Density-matrix bounds for the isocyanomethyl cation (H₂CNC⁺) as C1–N–C2 bends, (6e, 6o)

The model geometry is planar C2v, with these bond lengths in Å: C1–N 1.28; C2–N 1.22; C1–H1, C1–H2 1.10. Angles: C1–N–C2 180°, H1–C1–N 119°. From there the angle C1–N–C2 is set to θ = 90°, 105°, 120°, 135°, 150°, 165° and 180°, the two arms turning rigidly in the molecular plane, so that the dihedral H1–C1–N–C2 is 180°. At each point H is the Coulomb Hamiltonian of 6 electrons in the 6 natural orbitals of a ¹A′ CASSCF/cc-pVDZ solution, with 7 inner orbitals (7 a′) kept full. This finite model is defined by its integrals in double precision, and its lower bounds say nothing about the continuum.

Orbitals at 165° (Cs labels; main atomic weights):
1 (a″): π(C–N); N 2p 65%, C1 2p 21%
2 (a′): in-plane π(C2–N); N 2p 50%, C2 2p 30%
3 (a′): on C2; C2 2s 53%, C2 2p 30%
4 (a″): mixed π; C2 2p 85%
5 (a′): in-plane π*(C2–N); C2 2p 67%, N 2p 29%
6 (a″): π*(C1–N); C1 2p 63%, N 2p 25%, non-valence 11%

E(θ) is H's lowest singlet eigenvalue, in millihartree (mEh) from −130.958 hartree. The correlation energy will mean its depth below the restricted Hartree–Fock solution of H that is reached from Φ, the closed-shell determinant of these orbitals with most weight in that state. How do the lower bounds hold up along this path, and do MP2 or coupled cluster fall below them?

Energy bounds are rounded outwards (lower ones down, upper ones up), and MP2, CCSD and CCSD(T) energies towards E. The bounds' gaps, and the percentages that follow, come from the printed numbers.

⟨H⟩ is linear in the one- and two-electron density matrices (the moments), so its minimum under conditions that every state obeys is a lower bound, here certified in interval arithmetic. The minimizing moments are called the optimum. With annihilators a, occupations n = a†a and their total N, ⟨B†B⟩ ≥ 0 for any linear combination B of monomials aa (D), a†a† (Q) or a†a (G). For aaa (T1) or a†aa (T2), the three-electron terms cancel in ⟨B†B + BB†⟩ ≥ 0. The moments are spin-invariant, and obey the sum rules ⟨X(N − 6)⟩ = ⟨XS_z⟩ = 0 for X = 1 or a†a.

Full CI gives the trial state Ψ (¹A′), which is numerically exact, so the gaps below are the lower bounds' own slack.
θ | natural occupations | weight of Φ | correlation energy | E ≤
90° | 1.97 1.96 1.96 0.05 0.03 0.03 | 0.95 | 67.1 | −13.488
105° | 1.96 1.96 1.95 0.06 0.05 0.02 | 0.94 | 74.2 | −40.203
120° | 1.96 1.95 1.94 0.06 0.06 0.03 | 0.93 | 79.8 | −60.433
135° | 1.96 1.95 1.94 0.06 0.06 0.03 | 0.92 | 82.4 | −73.499
150° | 1.95 1.95 1.94 0.07 0.06 0.03 | 0.92 | 83.1 | −80.528
165° | 1.95 1.95 1.94 0.07 0.06 0.03 | 0.92 | 82.6 | −83.436
180° | 1.95 1.95 1.94 0.07 0.06 0.03 | 0.92 | 82.2 | −84.086

Lower bounds, with each gap as a share of the correlation energy:
θ | DQ | DQG | DQG+T1 | DQG+T1+T2
90° | −203.5 (283%) | −28.25 (22%) | −15.77 (3.4%) | −13.821 (0.50%)
105° | −390 (471%) | −58.68 (25%) | −43.14 (4.0%) | −40.603 (0.54%)
120° | −509 (562%) | −79.46 (24%) | −63.56 (3.9%) | −60.839 (0.51%)
135° | −591 (628%) | −92.46 (23%) | −76.71 (3.9%) | −73.900 (0.49%)
150° | −641 (674%) | −99.08 (22%) | −83.79 (3.9%) | −80.917 (0.47%)
165° | −670 (710%) | −101.53 (22%) | −86.76 (4.0%) | −83.809 (0.45%)
180° | −681 (726%) | −101.88 (22%) | −87.45 (4.1%) | −84.450 (0.44%)
mean seconds | 0.08 | 0.1 | 0.3 | 1

Next is the DQG optimum, uncertified. An eigenvalue is the least value of a condition's mean square over B with coefficients of norm 1 (– if above −10⁻⁵).
θ | DQG gap | largest difference from Ψ's occupations | T1 eigenvalue | T2 eigenvalue | gap closed by T1
90° | 14.762 | 0.018 | −0.019 | −0.031 | 85%
105° | 18.477 | 0.024 | −0.026 | −0.039 | 84%
120° | 19.027 | 0.025 | −0.029 | −0.043 | 84%
135° | 18.961 | 0.024 | −0.031 | −0.046 | 83%
150° | 18.552 | 0.024 | −0.032 | −0.046 | 82%
165° | 18.094 | 0.023 | −0.032 | −0.046 | 82%
180° | 17.794 | 0.023 | −0.032 | −0.045 | 81%

At 90°, Ψ has the leading weights |222000⟩ 0.947, |220200⟩ 0.013, |112110⟩ 0.0079 (digits are occupations of that point's natural orbitals, in order). The DQG optimum violates T1, for example on orbitals 1 [mixed], 2 [π(C–N)], 3 [on C2], 4 [π*(C2–N)] and 5 [in-plane π*(C2–N)]. Take B₁ = a₃↑a₂↓a₁↑ and B₂ = a₅↑a₄↓a₃↑ (braces are anticommutators).
rounded mean of | Ψ | DQG
{B₁†, B₁} = n₁↑n₂↓n₃↑ + (1−n₁↑)(1−n₂↓)(1−n₃↑) = 1 − n₁↑ − n₂↓ − n₃↑ + n₁↑n₂↓ + n₁↑n₃↑ + n₂↓n₃↑ | 0.951 | 0.965
{B₂†, B₂} = n₃↑n₄↓n₅↑ + (1−n₃↑)(1−n₄↓)(1−n₅↑) | 0.005 | −0.002
{B₁†, B₂} = [n₃↑ + (1−n₃↑)]a†₁↑a†₂↓a₅↑a₄↓ = a†₁↑a†₂↓a₅↑a₄↓ | 0.048 | 0.068
The last column's −0.002 for B₂ is already impossible, and the cross term makes it worse. For B = B₁ − 9B₂, ⟨B†B + BB†⟩ = 0.965 − 81×0.002 − 18×0.068 = −0.421, against 0.492 in Ψ. Alone, this 2×2 block, the better of two tried, gives E ≥ −27.29, closing 6.5% of the gap.

At 120°, where the DQG gap is largest in mEh, Ψ has the leading weights |222000⟩ 0.929, |220020⟩ 0.014, |202200⟩ 0.011. The DQG optimum violates T2, for example on orbitals 1 [π(C–N)], 5 [in-plane π*(C2–N)] and 6 [π*(C1–N)]. For B = a†₅↓a₆↑a₁↓, {B†, B} = n₁↓(1−n₅↓)n₆↑ + (1−n₁↓)n₅↓(1−n₆↑) = n₅↓ − n₁↓n₅↓ + n₁↓n₆↑ − n₅↓n₆↑ has the mean 0.006 in Ψ, but −0.007 in that optimum. Alone, this inequality gives E ≥ −78.54, closing 4.8% of the gap.

That optimum also violates T1, for example on orbitals 2 [on C2], 3 [in-plane π(C2–N)] and 5 [in-plane π*(C2–N)]. Take B₁ = a₃↓a₃↑a₂↑ and B₂ = a₅↓a₅↑a₂↑.
rounded mean of | Ψ | DQG
{B₁†, B₁} = n₂↑n₃↑n₃↓ + (1−n₂↑)(1−n₃↑)(1−n₃↓) = 1 − n₂↑ − n₃↑ − n₃↓ + n₂↑n₃↑ + n₂↑n₃↓ + n₃↑n₃↓ | 0.943 | 0.968
{B₂†, B₂} = n₂↑n₅↑n₅↓ + (1−n₂↑)(1−n₅↑)(1−n₅↓) | 0.032 | 0.013
{B₁†, B₂} = [n₂↑ + (1−n₂↑)]a†₃↑a†₃↓a₅↓a₅↑ = a†₃↑a†₃↓a₅↓a₅↑ | −0.119 | −0.137
In the last column the cross term's size exceeds the Cauchy–Schwarz limit √(0.968×0.013) = 0.112. For B = B₁ + 6B₂, ⟨B†B + BB†⟩ = 0.968 + 36×0.013 − 12×0.137 = −0.208, against 0.667 in Ψ. Alone, this 2×2 block gives E ≥ −79.35, closing 0.6% of the gap.

At 165°, Ψ has the leading weights |222000⟩ 0.922, |220200⟩ 0.015, |202020⟩ 0.013. The DQG optimum violates T2, for example on orbitals 1 [π(C–N)], 2 [in-plane π(C2–N)], 4 [mixed π], 5 [in-plane π*(C2–N)] and 6 [π*(C1–N)]. Take B₁ = a†₂↓a₆↑a₄↑ and B₂ = a†₅↓a₆↑a₁↑.
rounded mean of | Ψ | DQG
{B₁†, B₁} = (1−n₂↓)n₄↑n₆↑ + n₂↓(1−n₄↑)(1−n₆↑) = n₂↓ − n₂↓n₄↑ − n₂↓n₆↑ + n₄↑n₆↑ | 0.935 | 0.956
{B₂†, B₂} = n₁↑(1−n₅↓)n₆↑ + (1−n₁↑)n₅↓(1−n₆↑) | 0.004 | −0.002
{B₁†, B₂} = −[n₆↑ + (1−n₆↑)]a†₄↑a†₅↓a₂↓a₁↑ = −a†₄↑a†₅↓a₂↓a₁↑ | −0.044 | −0.079
The last column's −0.002 for B₂ is already impossible, and the cross term makes it worse. For B = B₁ + 7B₂, ⟨B†B + BB†⟩ = 0.956 − 49×0.002 − 14×0.079 = −0.248, against 0.515 in Ψ. Alone, this 2×2 block gives E ≥ −100.26, closing 7.0% of the gap.

That optimum also violates T1, for example on orbitals 1 [π(C–N)], 2 [in-plane π(C2–N)], 3 [on C2], 4 [mixed π] and 5 [in-plane π*(C2–N)]. Take B₁ = a₃↑a₂↑a₁↓ and B₂ = a₅↑a₄↓a₃↑.
rounded mean of | Ψ | DQG
{B₁†, B₁} = n₁↓n₂↑n₃↑ + (1−n₁↓)(1−n₂↑)(1−n₃↑) = 1 − n₁↓ − n₂↑ − n₃↑ + n₁↓n₂↑ + n₁↓n₃↑ + n₂↑n₃↑ | 0.926 | 0.954
{B₂†, B₂} = n₃↑n₄↓n₅↑ + (1−n₃↑)(1−n₄↓)(1−n₅↑) | 0.003 | −0.002
{B₁†, B₂} = [n₃↑ + (1−n₃↑)]a†₁↓a†₂↑a₅↑a₄↓ = a†₁↓a†₂↑a₅↑a₄↓ | 0.044 | 0.079
The last column's −0.002 for B₂ is already impossible, and the cross term makes it worse. For B = B₁ − 8B₂, ⟨B†B + BB†⟩ = 0.954 − 64×0.002 − 16×0.079 = −0.438, against 0.414 in Ψ. Alone, this 2×2 block gives E ≥ −100.85, closing 3.8% of the gap.

MP2, CCSD (iterated from the CISD amplitudes) and CCSD(T) are floating-point values for the same H, on the restricted Hartree–Fock solution that Φ relaxes to.
θ | HOMO–LUMO gap (hartree) | MP2 | CCSD | CCSD(T)
90° | 0.77 | 5.0 | −12.05 | −13.04
105° | 0.71 | −19.0 | −37.2 | −39.41
120° | 0.68 | −37.5 | −57.0 | −59.52
135° | 0.66 | −49.2 | −70.2 | −72.57
150° | 0.65 | −55.4 | −77.4 | −79.62
165° | 0.64 | −58.0 | −80.5 | −82.54
180° | 0.63 | −58.6 | −81.1 | −83.18
All the values shown lie above the upper bounds, and so above E.

One point's lower bound and another's upper bound enclose E(90°) − E(180°), which the trial energies put at 70.598.
conditions | at least | at most | width over that
DQG | −28.25 − (−84.086) = 55.836 | −13.488 − (−101.88) = 88.392 | 46%
DQG+T1 | −15.77 − (−84.086) = 68.316 | −13.488 − (−87.45) = 73.962 | 8.0%
DQG+T1+T2 | −13.821 − (−84.086) = 70.265 | −13.488 − (−84.450) = 70.962 | 0.99%
DQG+T1+T2 proves that 180° is the lowest of these points in this orbital space, whereas DQG+T1 cannot rule out 165°.